Casimir bounds for Cr₇ as a 7-site fragment of the triangular lattice

All 7 sites are Cr³⁺ (s = 3/2). H = Σ J Sᵢ·Sⱼ over 8 bonds (model values, cm⁻¹):
J = 10 on 2–3, 6–7
J = 8 on 1–2, 1–4, 2–4, 4–5, 4–6, 5–6
Bound E₀, the lowest of its 16,384 energies, by splitting H into solvable pieces.

Bounds are rounded outwards (lower ones down, upper ones up). Gaps, the slack and its shares come from the printed numbers.

If H is a sum of pieces, E₀ is at least the sum of their lowest eigenvalues. S(A) sums the spins on the sites A, so S(A)² = Σ s(s+1) + 2Σ Sᵢ·Sⱼ. Two such spins of sizes a and b, coupled to c (written a ⊗ b → c), have S(A)·S(B) = [c(c+1) − a(a+1) − b(b+1)]/2. Images are under (1 5)(2 6)(3 7).

Minimizing each bond, E₀ ≥ −6×8×(3/2)×(3/2 + 1) − 2×10×(3/2)×(3/2 + 1) = −255. That would need S₄·S(1,2,5,6) = −4×3.75 = −15, below its minimum −10.5.

A star is a site with some of its neighbours. A linear program shares the couplings among stars:
  8 S₂·S(1,3,4) ≥ −8×(3/2)×(9/2 + 1) = −66; likewise S₆·S(4,5,7)
  8 S₄·S(1,5) ≥ −8×(3/2)×(3 + 1) = −48
  2 S₂·S₃ ≥ −2×(3/2)×(3/2 + 1) = −7.5; likewise S₆·S₇
Pairs in several pieces get their full J: 8 + 2 = 10 on 2–3 (and pairs equivalent by symmetry). So E₀ ≥ −2×66 − 48 − 2×7.5 = −195. No weights do better: ⟨Sᵢ·Sⱼ⟩ = −2.25 on 1–2, 2–4, 4–6, 5–6; −3 on 1–4, 4–5; −3.75 on 2–3, 6–7 obeys all such inequalities at this energy. But it makes S(1,2,4)² = 11.25 + 2×(−2×2.25 − 3) = −3.75, below its minimum 0.75.

Adding triangles:
  4 S(1,2,4)² ≥ 4×(1/2)×(3/2) = 3; likewise S(4,5,6)²
  10 S₂·S₃ ≥ −10×(3/2)×(3/2 + 1) = −37.5; likewise S₆·S₇
Subtract the squares' s(s+1) terms, 24×3.75 = 90. So E₀ ≥ 2×3 − 2×37.5 − 90 = −159.

S(A)², S(B)² and S(A)·S(B) commute, so mixed pieces are solvable too, bonded or not:
  8 S₂·S(1,3,4) + 2 S(1,3,4)² is least at 3/2 ⊗ 5/2 → 1: 8×(−5.25) + 2×8.75 = −24.5 [2 images]
  −4 S₃·S(1,4) + 2 S(1,4)² is least at 3/2 ⊗ 1 → 5/2: −4×1.5 + 2×2 = −2 [2 images]
  2 S₂·S₃ ≥ −2×(3/2)×(3/2 + 1) = −7.5; likewise S₆·S₇
Pairs in several pieces get their full J: 4 − 4 = 0 on 1–3, 3–4; 2×4 = 8 on 1–4; 8 + 2 = 10 on 2–3 (and pairs equivalent by symmetry). Subtract the squares' s(s+1) terms, 20×3.75 = 75. So E₀ ≥ −2×24.5 − 2×2 − 2×7.5 − 75 = −143.

Any state's mean energy bounds E₀ from above. A collinear state with 2, 6 down frustrates 1–4, 4–5 and gives −2×22.5 − 4×18 + 2×18 = −81. In a coupled state Sᵢ acts as gᵢS(A) (projection theorem), with g = 1 at first. Joining A to B adds the energy K times the product S(A)·S(B), where K = Σ J gᵢgⱼ over the bonds between them:
  Align S(1,3) to 3: g = 1/2.
  S₄ with S₅, 3/2 ⊗ 3/2 → 1: product (2 − 3.75 − 3.75)/2 = −2.75, K = 8, energy −22; g scales by 1/2 and 1/2.
  S(4,5) with S₇, 1 ⊗ 3/2 → 5/2: product (8.75 − 2 − 3.75)/2 = 1.5, K = 0, energy 0; g scales by (2 + 1.5)/8.75 = 2/5 and 3/5.
  S(4,5,7) with S₆, 5/2 ⊗ 3/2 → 1: product (2 − 8.75 − 3.75)/2 = −5.25, K = 2×8×(1/5) + 10×(3/5) = 9.2, energy −48.3; g scales by (8.75 − 5.25)/2 = 7/4 and −3/4.
  S(1,3) with S(4,5,6,7), 3 ⊗ 1 → 2: product (6 − 12 − 2)/2 = −4, K = 8×(7/20)×(1/2) = 1.4, energy −5.6; g scales by (12 − 4)/6 = 4/3 and −1/3.
  S(1,3…7) with S₂, 2 ⊗ 3/2 → 1/2: product (0.75 − 6 − 3.75)/2 = −4.5, K = 8×(2/3) + 10×(2/3) + 8×(−7/60) = 166/15, energy −49.8.
So E₀ ≤ −22 − 48.3 − 5.6 − 49.8 = −125.7, with S = 1/2.

method | certified E₀ | relative gap to −135.252
8 bonds | ≥ −255.00 | 89%
+ 21 stars | ≥ −195.00 | 44%
+ 2 triangles | ≥ −159.00 | 18%
6 pieces as above | ≥ −143.00 | 5.7%
SDP, ⟨O†O⟩ ≥ 0 for O linear in the spins (12 moments, <0.1 s) | ≥ −165.01 | 22%
SDP, O quadratic (135 moments, <0.1 s) | ≥ −139.24 | 2.9%
collinear | ≤ −81.00 | 40%
coupled | ≤ −125.70 | 7.1%
diagonalization (blocks ≤ 426, 0.1 s) | −135.253 to −135.252 | 0

Uncertified ⟨Sᵢ·Sⱼ⟩, averaged over images, in the ground state (coupled state in brackets): −1.30 (−2.03) on 1–2, −2.50 (−1.73) on 1–4, −3.40 (−3.08) on 2–3, −0.40 (−0.26) on 2–4. The last split's slack, −135.252 + 143 = 7.748, divides among its pieces by how far their means in that state (from unrounded correlations) exceed their minima:
piece | mean | minimum | share with images
8 S₂·S(1,3,4) + 2 S(1,3,4)² | −22.91 | −24.5 | 41%
−4 S₃·S(1,4) + 2 S(1,4)² | −0.42 | −2 | 41%
2 S₂·S₃ | −6.79 | −7.5 | 18%

Diagonalization finds S = 3/2 for the ground state, not the coupled state's 1/2. It puts other total spins, led by 1/2, above −135.229, so at least 0.023 cm⁻¹ higher.